The C3–C4 π bond order in isothiazole from energy bounds alone

Isothiazole, C₃H₃NS, is the planar ring S–N–CH–CH–CH, numbered 1 to 5 in that order. The ring atoms lie on a circle in the yz plane, with z pointing from its centre to S1 and numbers increasing from +z towards +y, and outside bonds are radial. It has S1–N2 = 1.67, N2–C3 = 1.32, C3–C4 = 1.43, C4–C5 = 1.38, C5–S1 = 1.72 and C–H = 1.09 Å. Ĥ is the Coulomb Hamiltonian of 6 π electrons (38 more are frozen) in 5 orbitals: π₁² π₂² π₃² of Hartree–Fock (RHF) in cc-pVDZ, and the 2 virtual π combinations closest to the STO-3G space. Its rounded integrals define a finite-basis problem, not the continuum one. Energies are in mEh, with totals counted from E(RHF) = −567.306 Eh. The Fock levels are π₁ −558, π₂ −375 (36% on C5), π₃ −352 (50% on S1), π₄ 188 (33% on C5) and π₅ 335 (38% on C4). Percentages are uncertified weights of orbitals on atoms and, below, of vectors in excitations i → a of the RHF determinant (only the largest are listed).

ψ is the lowest of 50 ¹A′ states (in Cs), and A is the C3–C4 π bond order, ½(u†v + v†u) summed over spin, for their atomic p_x orbitals u and v. Operators are projected on these states. Atomic orbitals are the valence STO-3G functions, projected on the active orbitals and Löwdin-orthogonalized. Enclose ⟨A⟩ in ψ from the concavity of the lowest energy of Ĥ + λA, using a sharp floor under the second level and these trial states, found anew at each λ in fixed orbitals: Ritz vectors in the Hartree–Fock determinant's Krylov spaces. Bounds are rounded outwards. Widths are taken from the printed bounds; other table entries, intermediate steps and diagnostics use unrounded values.

As exceptions, the worked example's bounds on ⟨A⟩, its δ, each λ* and ratios quoted in the text come from the printed numbers. The Ritz bound U is rounded up, and Temple's L down.

Shell by shell, RHF gives 2×0.1559 (π₁) − 2×0.1144 (π₂) + 2×0.2135 (π₃) ≈ 0.510. A's spectrum lies between A₋ = −1 and A₊ = 1. With ψ as a trial state, the lowest ¹A′ level of Ĥ + λ(A − 0.51) obeys E₀(λ) ≤ E₀(0) + λ(⟨A⟩ − 0.51). So ⟨A⟩ is enclosed by a Ritz bound U ≥ E₀(0) and Temple's L = E − σ²/(β − E) ≤ E₀(±λ), where E and σ are a trial state's mean energy and spread. β is the second level (at λ = 0, 65% π₃ → π₄) rounded down, and is proved by an untimed Cholesky factorization after lifting the lowest state. λ is in mEh.

Krylov 4 (4 functions) has U = −49.609. At λ = 50, L = −52.4115 − 17.407²/(230 + 52.4115) ≈ −53.485, so ⟨A⟩ ≥ 0.51 + (−53.485 + 49.609)/50 ≈ 0.432. At λ = −50, L = −49.5235 − 17.156²/(242 + 49.5235) ≈ −50.534, so ⟨A⟩ ≤ 0.51 + (−49.609 + 50.534)/50 ≈ 0.529.
λ | E | σ | β | L | ⟨A⟩
−200 | −64.477 | 34.3 | 258 | −68.128 | ≤ 0.603
−100 | −52.049 | 23.4 | 249 | −53.870 | ≤ 0.553
−50 | −49.524 | 17.2 | 242 | −50.534 | ≤ 0.529
−20 | −49.258 | 14.8 | 239 | −50.016 | ≤ 0.531
−10 | −49.380 | 14.4 | 237 | −50.105 | ≤ 0.560
0 | −49.609 | 14.3 | 236 | −50.325 | –
10 | −49.946 | 14.4 | 235 | −50.678 | ≥ 0.403
20 | −50.393 | 14.8 | 234 | −51.168 | ≥ 0.432
50 | −52.412 | 17.4 | 230 | −53.485 | ≥ 0.432
100 | −58.191 | 24.3 | 225 | −60.277 | ≥ 0.403
200 | −79.622 | 36.4 | 213 | −84.145 | ≥ 0.337

Summed over excited states, the uncertified curvature −E₀″(0) is χ = 2×0.353²/287 (65% π₃ → π₄) + 2×0.0975²/385 (32% π₂ → π₄) + 2×0.110²/392 (47% π₂ → π₄) + 2×0.167²/673 (18% π₂ π₃ → π₄²) + … ≈ 0.00122. If the uncertainty δ = U − L(0) = 0.716 and χ stayed constant, ±λ would give a width of 2δ/λ + χλ, which is least, 0.084, at λ* = √(1.432/0.00122) ≈ 34. Of the actual 0.097, rounding aside, about 63% comes from curvature, 27% from the errors of L and the rest from the error of U. Upper bounds E cannot replace L: doing so at λ = ±0.5 would claim [0.48145, 0.48199], and miss the true 0.48116.

For each trial space, trying round λ in a range set by λ*, the excitation gap and A's spread, and with the width in units of 0.0288, the distance from RHF's 0.5100 to the uncertified true 0.4812:
trial | dimension | ms each | δ | λ* | best λ tried | lower | upper | width
RHF | 1 | <0.1 | 160 | 510 | ±200 | −0.6 | A₊ | 56
Krylov 2 | 2 | <0.1 | 17 | 170 | 100, −200 | 0.22 | 0.69 | 16
Krylov 4 | 4 | 0.1 | 0.72 | 34 | ±50 | 0.432 | 0.529 | 3.4
Krylov 6 | 6 | 0.2 | 0.043 | 8.4 | ±10 | 0.470 | 0.492 | 0.76
Krylov 8 | 8 | 0.2 | 0.0013 | 1.5 | ±2 | 0.4792 | 0.4831 | 0.14

From Krylov 4 to Krylov 8, δ shrinks 550-fold and the width 25-fold. The RHF value, 0.50996, is first excluded by Krylov 6, and Krylov 8 proves that correlation in this space lowers ⟨A⟩ by 0.0268 to 0.0308. Of the uncertified shift, −0.0288, changes of occupation (chiefly π₁ −0.028, π₂ −0.076, π₃ −0.030, π₄ +0.084 and π₅ +0.049) supply −0.0107. The other −0.0181 is off-diagonal, A_pq times the density matrix, with its largest terms from π₃–π₄ (2×0.169×(−0.0252) ≈ −0.0085), π₁–π₃ (2×0.191×(−0.0192) ≈ −0.0073) and π₂–π₅ (2×0.207×(−0.0132) ≈ −0.0055).